Ground-state bootstrap of a soft mode with three components

On the whole of ℝ³, with ħ = 1, H = ½(p_x² + p_y² + p_z²) + V and
  V = −0.5(x² + y² + z²) − 0.5(x² + y² + z²)² + 0.5(x² + y² + z²)³ − 2x².
Bound the ground energy E₀ on both sides.

Bounds, including derived ones, are rounded outwards (lower ones down, upper ones up). Widths and growth factors come from the printed numbers.

Expanded, V = 0.5x⁶ + 1.5x⁴y² + 1.5x⁴z² + 1.5x²y⁴ + 3x²y²z² + 1.5x²z⁴ + 0.5y⁶ + 1.5y⁴z² + 1.5y²z⁴ + 0.5z⁶ − 0.5x⁴ − x²y² − x²z² − 0.5y⁴ − y²z² − 0.5z⁴ − 2.5x² − 0.5y² − 0.5z². The ground state is invariant under z → −z, y → −y, x → −x and (y, z) → (z, y). The partial derivatives of V are
  V_x = 3x⁵ + 6x³y² + 6x³z² + 3xy⁴ + 6xy²z² + 3xz⁴ − 2x³ − 2xy² − 2xz² − 5x
  V_y = 3x⁴y + 6x²y³ + 6x²yz² + 3y⁵ + 6y³z² + 3yz⁴ − 2x²y − 2y³ − 2yz² − y
  V_z = 3x⁴z + 6x²y²z + 6x²z³ + 3y⁴z + 6y²z³ + 3z⁵ − 2x²z − 2y²z − 2z³ − z
Stationarity, ⟨[H, O]⟩ = 0, gives
  O = xp_x: ⟨p_x²⟩ = 3⟨x⁶⟩ + 6⟨x⁴y²⟩ + 6⟨x⁴z²⟩ + 3⟨x²y⁴⟩ + 6⟨x²y²z²⟩ + 3⟨x²z⁴⟩ − 2⟨x⁴⟩ − 2⟨x²y²⟩ − 2⟨x²z²⟩ − 5⟨x²⟩
  O = yp_y: ⟨p_y²⟩ = 3⟨x⁴y²⟩ + 6⟨x²y⁴⟩ + 6⟨x²y²z²⟩ + 3⟨y⁶⟩ + 6⟨y⁴z²⟩ + 3⟨y²z⁴⟩ − 2⟨x²y²⟩ − 2⟨y⁴⟩ − 2⟨y²z²⟩ − ⟨y²⟩
So E₀ = ⟨ε⟩, with ε = 2x⁶ + 6x⁴y² + 6x⁴z² + 6x²y⁴ + 12x²y²z² + 6x²z⁴ + 2y⁶ + 6y⁴z² + 6y²z⁴ + 2z⁶ − 1.5x⁴ − 3x²y² − 3x²z² − 1.5y⁴ − 3y²z² − 1.5z⁴ − 5x² − y² − z².

Every state has ⟨O†O⟩ ≥ 0, and the ground state also has ⟨O†[H, O]⟩ ≥ 0, as O cannot lower its energy. For O = ∂_x + W, with a polynomial W, these are ⟨P⟩ ≥ 0 and ⟨N⟩ ≥ 0, where
  P = xV_x + W² − W_x, N = ½V_xx − 2WV_x + 0.5|∇W|², and likewise in the other variables.

From below:
  O = ∂_x − 0.5x + x³ + 0.3xy² + 0.3xz²: P₁ = 4x⁶ + 6.6x⁴y² + 6.6x⁴z² + 3.09x²y⁴ + 6.18x²y²z² + 3.09x²z⁴ − 3x⁴ − 2.3x²y² − 2.3x²z² − 7.75x² − 0.3y² − 0.3z² + 0.5
  O = ∂_y + 0.5y + 1.1x²y + 0.7y³ + 0.7yz²: P₂ = 4.21x⁴y² + 7.54x²y⁴ + 7.54x²y²z² + 3.49y⁶ + 6.98y⁴z² + 3.49y²z⁴ − 0.9x²y² − 1.3y⁴ − 1.3y²z² − 1.1x² − 2.85y² − 0.7z² − 0.5
  O = ∂_z + 0.5z + 1.1x²z + 0.7y²z + 0.7z³: P₃ = 4.21x⁴z² + 7.54x²y²z² + 7.54x²z⁴ + 3.49y⁴z² + 6.98y²z⁴ + 3.49z⁶ − 0.9x²z² − 1.3y²z² − 1.3z⁴ − 1.1x² − 0.7y² − 2.85z² − 0.5
  ε − 0.5P₁ − 0.52P₂ − 0.52P₃ = 0.5108x⁴y² + 0.5108x⁴z² + 0.5342x²y⁴ + 1.0684x²y²z² + 0.5342x²z⁴ + 0.1852y⁶ + 0.5556y⁴z² + 0.5556y²z⁴ + 0.1852z⁶ − 1.382x²y² − 1.382x²z² − 0.824y⁴ − 1.648y²z² − 0.824z⁴ + 0.019x² + 0.996y² + 0.996z² + 0.27
This equals 0.27 + 0.019x² + Σ vᵀGv, where the positive pivots of G's Gaussian elimination show that it is a sum of squares:
  v = (yz², y³, x²y, y), G = [0.1996, 0.1778, 0.2672, −0.412; 0.1778, 0.1852, 0.2671, −0.412; 0.2672, 0.2671, 0.5108, −0.691; −0.412, −0.412, −0.691, 0.996], pivots ≈ 0.20, 0.027, 0.12, 0.0025
  v = (z³, y²z, x²z, z), G = [0.1852, 0.178, 0.2671, −0.412; 0.178, 0.2, 0.267, −0.412; 0.2671, 0.267, 0.5108, −0.691; −0.412, −0.412, −0.691, 0.996], pivots ≈ 0.19, 0.029, 0.12, 0.0025
Hence E₀ ≥ 0.27.

Give weight 1 to x, y and z and weight 3 to each momentum. Both conditions, for all O up to a total weight, and stationarity, for products of two such O, form a semidefinite program in the moments. Its least and greatest ⟨H⟩ bound E₀, and its duals are checked exactly. The width between the bounds is relative to the zero-point energy, E₀ − min V ≈ 3.68.

constraints | free moments | lower | upper | width | seconds
⟨V⟩ with position moments only | 12 | −3.2408 | none | — | 0.04
weight 3, without ⟨O†[H, O]⟩ ≥ 0 | 12 | 0.29 | none | — | 0.07
weight 3 (23 operators) | 16 | 0.29 | 1.58 | 0.35 | 0.1
weight 4 (47 operators) | 34 | 0.388 | 0.64 | 0.068 | 0.3
weight 5 (86 operators) | 59 | 0.4362 | 0.540 | 0.028 | 0.7
weight 6 (150 operators) | 93 | 0.43981 | 0.4479 | 0.0022 | 2
weight 7 (249 operators) | 145 | 0.43994678 | 0.43994730 | 1.4×10⁻⁷ | 10

Trial states give E₀ ≤ 0.57 (Hartree product) and E₀ ≤ 0.440019 (24 oscillator states a variable). The bootstrap's upper bound passes the first at weight 5.

With constraints left out at weight 6, each bound's distance from the opposite end of the best interval, [0.43994678, 0.43994730], grows by the factor in brackets:

restriction | lower | upper
no product of two momenta | 0.43978 (×1.2) | 0.521 (×10)
no O above weight 3 mixes three variables | 0.43954 (×3.0) | 0.462 (×2.8)
⟨O†[H, O]⟩ ≥ 0 only to weight 5, stationarity kept | 0.43931 (×4.6) | 0.4497 (×1.2)
no O of weight 6 acts on x | 0.4377 (×16) | 0.534 (×12)
no O of weight 6 acts on y or z | 0.4379 (×15) | 0.503 (×7.9)

The same constraints bound other means. The further columns are uncertified.

mean of | certified at weight 6 | a loose optimum at weight 3, without ⟨O†[H, O]⟩ ≥ 0 | Hartree product state
x² | [0.5938, 0.5979] | 0.81 | 0.56
y² | [0.26422, 0.26485] | 0.23 | 0.24
x²y² | [0.12898, 0.12978] | 0.19 | 0.14
y²z² | [0.06344, 0.06372] | 0.054 | 0.060
x⁴ | [0.7143, 0.7211] | 0.78 | 0.63
p_x² | [0.793, 0.811] | 1.05 | 0.78

The covariance of x² and y² is in [−0.0294, −0.0271], so they are anticorrelated. O = x − 0.15x³ − 0.07xy² − 0.07xz² has zero mean, ⟨O[H, O]⟩ ≤ 0.28 and ⟨O²⟩ ≥ 0.3758, so E₁ − E₀ ≤ 0.746 (diagonalization gives 0.724). The variance of x is at least 0.593, so the dipole sum rule makes its polarizability at least 4 × 0.593² ≥ 1.406.